Exactly solvable pieces for the spin-1 Heisenberg model on a four-coordinated tetragonal net, J = (1, 1/2, 1/4)

Spins 1 sit on an infinite four-coordinated tetragonal net. Its 3D cell has eight sites (A1 to A8), and A4(0,0,−1) is A4 shifted by (0,0,−1) cells. Each cell's 16 bonds form three symmetry classes:
class 1, J₁ = 1: A1–A2, A3–A4(0,0,−1), A5–A8, A6–A7 (making dimers)
class 2, J₂ = 1/2: A1–A3, A1–A5, A2–A4(0,−1,−1), A2–A8(−1,0,0), A3–A6, A4–A7(−1,0,1), A5–A6, A7–A8(0,1,0) (making squares)
class 3, J₃ = 1/4: A1–A2(0,0,−1), A3–A4, A5–A8(0,0,1), A6–A7(0,0,−1) (making dimers)
H = Σ J Sᵢ·Sⱼ counts each bond once, with ħ = 1. Bound the ground-state energy per site, e.

Decimal bounds are rounded outwards (lower ones down, upper ones up). Gaps and percentages come from the printed numbers.

Let cₖ be the mean of ⟨S·S⟩ over class k. The classes have 1/2, 1 and 1/2 bonds per site, so e = (1/2)c₁ + (1/2)c₂ + (1/8)c₃. An operator inequality on a small piece, averaged over its symmetry copies, constrains c₁, c₂ and c₃ in any state. Minimizing e under such constraints gives a lower bound. A piece's sites are numbered as listed, and a sum of spins shares its letter with its quantum number.

Single bonds allow −2 ≤ c₁, c₂, c₃ ≤ 1, so e ≥ −9/4, with the optimum c = (−2, −2, −2).

Stars.
(a) On the two-arm star {A1, A2, A2(0,0,−1)}, K = S₂+S₃ and T = S₁+K give S₁·K = (1/2)T(T+1) − (1/2)K(K+1) − 1, with minimum −3 at (K, T) = (2, 1) (next −2 at (1, 0), then −1 at (1, 1) and (2, 2)). Its bonds 1–2 (class 1) and 1–3 (class 3) give c₁ + c₃ ≥ −3, which the last optimum's −4 violates.
(b) The two-arm star {A1, A2, A3} has the levels of (a). Its bonds 1–2 (class 1) and 1–3 (class 2) give c₁ + c₂ ≥ −3, which the last optimum's −4 violates.
(c) On the three-arm star {A1, A2, A3, A5}, K = S₂+S₃+S₄ and T = S₁+K give S₁·K = (1/2)T(T+1) − (1/2)K(K+1) − 1, with minimum −4 at (K, T) = (3, 2) (next −3 at (2, 1), then −2 at (1, 0)). Its bonds 1–2 (class 1) and 1–3, 1–4 (class 2) give c₁ + 2c₂ ≥ −4, which the last optimum's −6 violates.
By (a), (b) and (c), e = (1/8)(c₁ + c₃) + (1/4)(c₁ + c₂) + (1/8)(c₁ + 2c₂) ≥ −3/8 − 3/4 − 1/2 = −13/8, now at c = (−2, −1, −1).

Complete multipartite pieces.
(d) On the square {A1, A6, A3, A5} (opposite corners first), K = S₁+S₂, L = S₃+S₄ and T = K+L give K·L = (1/2)T(T+1) − (1/2)L(L+1) − (1/2)K(K+1), with minimum −6 at (K, L, T) = (2, 2, 0) (next −5 at (2, 2, 1)). Its four bonds of class 2 give 4c₂ ≥ −6, which the last optimum's −4 satisfies.
They gain nothing, as c = (−2, −1, −1) still satisfies the one inequality kept for these pieces.

Trial states give upper bounds.
Put A2, A3, A5 and A7 down and A1, A4, A6 and A8 up in every cell. Then 4 of 4, 8 of 8 and 4 of 4 bonds are antiparallel, so c = (−1, −1, −1) and e ≤ −9/8 = −1.125.
On each antiparallel bond of class 1 or 2, with i up and j down, now apply exp(−2iθ SˣᵢSʸⱼ), and write s = sin θ, u = cos θ. These gates commute, and a partner of spin S shortens a site's mean spin by u^(2S). Summing 2S over a site's partners gives m = 6. With g = uᵐ⁻¹, a gated bond's ⟨S·S⟩ is multiplied by gᵢgⱼ + s(gᵢ + gⱼ), and any other's by u^(2S) for each partner that its ends don't share:
  c₁ = −u¹⁰ − 2su⁵
  c₂ = −u¹⁰ − 2su⁵
  c₃ = −u¹²
At s = 0.16, c ≈ (−1.1783, −1.1783, −0.8559) and e ≤ −1.2852.
Or isolate the bonds {A1, A2}, {A3, A4(0,0,−1)}, {A5, A8} and {A6, A7}, repeated in every cell. Rotation-averaged ground states make all other bonds vanish. So e ≤ (−4 × 2)/8 = −1.

Each row keeps the pieces above it, except in the last column. Gaps run from the exact fractions above to the −1.2852 of the gated state, relative to its magnitude.
pieces added | inequalities kept for these pieces (the strongest for each left side) | e ≥ | gap | e ≥ from these and single bonds
single bonds | 6 | −2.2500 | 75% | −2.2500
stars | 8 | −1.6250 | 26% | −1.6250
complete multipartite pieces | 1 | −1.6250 | 26% | −2.0000
The last column also rests on:
  for complete multipartite pieces, e = (1/2)c₁ + (1/8)c₃ + (1/8)(4c₂) ≥ −1 − 1/4 − 3/4 = −2
Of the inequalities kept in all rows together, five aren't printed above, as no bound in the table needs them.

So −1.6250 ≤ e ≤ −1.2852. The gated state leaves slack 0.9658 in (a), 0.6434 in (b) and 0.4651 in (c). Multiplied by 1/8, 1/4 and 1/8, that is 36%, 47% and 17% of the gap of 0.3398. With e ≤ −1.2852, the inequalities above force c₁ ≤ −0.570; −1.500 ≤ c₂ ≤ −0.320.

Varying J₃ alone also uses:
  c₁ + c₂ + c₃ ≥ −4, from equal weights on the three-arm star {A1, A2, A3, A2(0,0,−1)}
The bound is then a broken line:
J₃ | optimal c | e ≥
0 to 1 | (−2, −1, −1) | −3/2 − (1/2)J₃
1 to 2 | (−1, −1, −2) | −1 − J₃